A sum of squares for a cluster–Ising model on an infinite two-leg ladder

Each site has a spin ½ with Pauli matrices X, Y, Z, and a string is a product of these. H is the sum of h over all shifts of the site numbers by multiples of 2. Enclose the ground-state energy per cell, e₀, for
  (a) h = −Z₁X₃Z₄Z₅ − Z₂Z₃X₄Z₆ + 2Y₁Y₂ + 2Y₁Y₃ + 2Y₂Y₄
  (b) h = −3Z₁X₃Z₄Z₅ − 3Z₂Z₃X₄Z₆ + X₁X₂ + X₁X₃ + X₂X₄
  (c) h = −Z₁X₃Z₄Z₅ − Z₂Z₃X₄Z₆ − 3Z₁Z₂ − 3Z₁Z₃ − 3Z₂Z₄

Bounds are rounded outwards (lower ones down, upper ones up). Unless stated otherwise, percentages come from the rounded numbers as printed.

(a) Giving each term its own lowest eigenvalue, e₀ ≥ −8. The aim is to write the energy as a constant plus squares A†A, whose means cannot be negative. H is unchanged by shifts. Average the ground state over them, and write ≃ between operators that then have equal means. In A†A, two strings with real coefficients leave a cross term only if they commute, and a relative factor i reverses that. Take
  A₁ = 4 − Z₂Z₃X₄Z₆ + 2Y₃Y₅ + 2Y₅Y₆
    A₁² = 25 − 8Z₂Z₃X₄Z₆ + 16Y₃Y₅ + 16Y₅Y₆ + 8Y₃Y₆ ≃ 25 − 8Z₂Z₃X₄Z₆ + 16Y₁Y₃ + 16Y₁Y₂ + 8Y₁Y₄
  A₂ = 3 − Z₁X₃Z₄Z₅ + 2Y₄Y₆ − Y₃Y₆
    A₂² = 15 − 6Z₁X₃Z₄Z₅ + 12Y₄Y₆ − 6Y₃Y₆ − 4Y₃Y₄ ≃ 15 − 6Z₁X₃Z₄Z₅ + 12Y₂Y₄ − 6Y₁Y₄ − 4Y₁Y₂
Let W = 3A₁² + 4A₂², and compare it with the energy term by term:
operator | coefficient in W | in 24h
Z₁X₃Z₄Z₅ | 4·(−6) = −24 | −24
Z₂Z₃X₄Z₆ | 3·(−8) = −24 | −24
Y₁Y₂ | 3·16 + 4·(−4) = 32 | 48
Y₁Y₃ | 3·16 = 48 | 48
Y₂Y₄ | 4·12 = 48 | 48
Y₁Y₄ | 3·8 + 4·(−6) = 0 | 0
1 | 3·25 + 4·15 = 135 | 0
So 24h ≃ W − 135 + 16Y₁Y₂. As ⟨W⟩ ≥ 0 and no string's mean exceeds 1 in size, e₀ ≥ (−135 − 16)/24 = −151/24 ≥ −6.2917.

For an upper bound, take the uniform mixture with Y₁Y₂ = Y₁Y₃ = Y₂Y₄ = Y₃Y₅ = −1, repeated every four sites. Only products of the fixed strings have nonzero means, so ⟨Z₁X₃Z₄Z₅⟩ = ⟨Z₂Z₃X₄Z₆⟩ = ⟨Z₃X₅Z₆Z₇⟩ = ⟨Z₄Z₅X₆Z₈⟩ = 0, ⟨Y₃Y₄⟩ = ⟨Y₄Y₆⟩ = −1. The terms of h and of its shift by 2 give e₀ ≤ [2·(−1) + 2·(−1) + 2·(−1) + 2·(−1) + 2·(−1) + 2·(−1)]/2 = −6.

Hence −6.2917 ≤ e₀ ≤ −6, a gap of 4.9% of the trial energy's depth below the spectrum's mean (at 0). A ring of 12 sites gives −6.084 (uncertified). Of the unrounded lower bound's slack in that ring, in shares rounded to add up, the squares in turn hold 40%, 55%, and the leftover terms 5%.

(b) Term by term, e₀ ≥ −9. Average as before. Take
  A₁ = 10 − 9Z₄Z₅X₆Z₈ + X₃X₄ + 3X₄X₆ − X₁X₄
    A₁² = 192 − 180Z₄Z₅X₆Z₈ + 20X₃X₄ + 60X₄X₆ − 20X₁X₄ + 6X₃X₆ − 2X₁X₃ − 6X₁X₆ ≃ 192 − 180Z₂Z₃X₄Z₆ + 20X₁X₂ + 60X₂X₄ − 14X₁X₄ − 2X₁X₃ − 6X₁X₆
  A₂ = 10 + 3X₁X₃ − 9Z₃X₅Z₆Z₇ + 2X₃X₄
    A₂² = 194 + 60X₁X₃ − 180Z₃X₅Z₆Z₇ + 40X₃X₄ + 12X₁X₄ ≃ 194 + 60X₁X₃ − 180Z₁X₃Z₄Z₅ + 40X₁X₂ + 12X₁X₄
Let W = A₁² + A₂²:
operator | in W | in 60h
Z₁X₃Z₄Z₅ | −180 | −180
Z₂Z₃X₄Z₆ | −180 | −180
X₁X₂ | 20 + 40 = 60 | 60
X₁X₃ | −2 + 60 = 58 | 60
X₂X₄ | 60 | 60
X₁X₄ | −14 + 12 = −2 | 0
X₁X₆ | −6 | 0
1 | 192 + 194 = 386 | 0
So 60h ≃ W − 386 + 2X₁X₃ + 2X₁X₄ + 6X₁X₆. Thus e₀ ≥ (−386 − 2 − 2 − 6)/60 = −33/5 = −6.6.

For an upper bound, take the uniform mixture with Z₁X₃Z₄Z₅ = Z₂Z₃X₄Z₆ = 1, repeated every two sites. Then ⟨X₁X₂⟩ = ⟨X₁X₃⟩ = ⟨X₂X₄⟩ = 0. This gives ⟨h⟩ = −3 − 3 = −6.

Hence −6.6 ≤ e₀ ≤ −6, a gap of 10% of the trial energy's depth below the spectrum's mean (at 0). A ring of 12 sites gives −6.094. The squares hold 31%, 37%, and the leftover terms 32%.

(c) Term by term, e₀ ≥ −11. Average as before. Take
  A₁ = 3 − 4Z₂Z₄ + iZ₃Y₄Z₆ + Z₂Z₃
    A₁†A₁ = 27 − 24Z₂Z₄ + 6Z₂Z₃ − 8Z₂Z₃X₄Z₆ − 8Z₃Z₄ ≃ 27 − 24Z₂Z₄ + 6Z₂Z₃ − 8Z₂Z₃X₄Z₆ − 8Z₁Z₂
  A₂ = 3 − 5Z₁Z₃ + iY₃Z₄Z₅ + 2Z₁Z₄
    A₂†A₂ = 39 − 30Z₁Z₃ + 12Z₁Z₄ − 10Z₁X₃Z₄Z₅ − 20Z₃Z₄ ≃ 39 − 30Z₁Z₃ + 12Z₁Z₄ − 10Z₁X₃Z₄Z₅ − 20Z₁Z₂
Let W = 5A₁†A₁ + 4A₂†A₂:
operator | in W | in 40h
Z₁X₃Z₄Z₅ | 4·(−10) = −40 | −40
Z₂Z₃X₄Z₆ | 5·(−8) = −40 | −40
Z₁Z₂ | 5·(−8) + 4·(−20) = −120 | −120
Z₁Z₃ | 4·(−30) = −120 | −120
Z₂Z₄ | 5·(−24) = −120 | −120
Z₂Z₃ | 5·6 = 30 | 0
Z₁Z₄ | 4·12 = 48 | 0
1 | 5·27 + 4·39 = 291 | 0
So 40h ≃ W − 291 − 30Z₂Z₃ − 48Z₁Z₄. Thus e₀ ≥ (−291 − 30 − 48)/40 = −9.225.

For an upper bound, take the state (unnormalized, with Z = 1 on ↑), repeated every two sites:
  |↑↑⟩ on sites 1 and 2, with ⟨Z₁⟩ = ⟨Z₂⟩ = ⟨Z₁Z₂⟩ = 1, ⟨X₁Z₂⟩ = ⟨Z₁X₂⟩ = 0
A term's mean is the product of its parts' means in the blocks. This gives ⟨h⟩ = −3 − 3 − 3 = −9.

Hence −9.225 ≤ e₀ ≤ −9, a gap of 2.5% of the trial energy's depth below the spectrum's mean (at 0). A ring of 12 sites gives −9.111. The squares hold 47%, 31%, and the leftover terms 22%.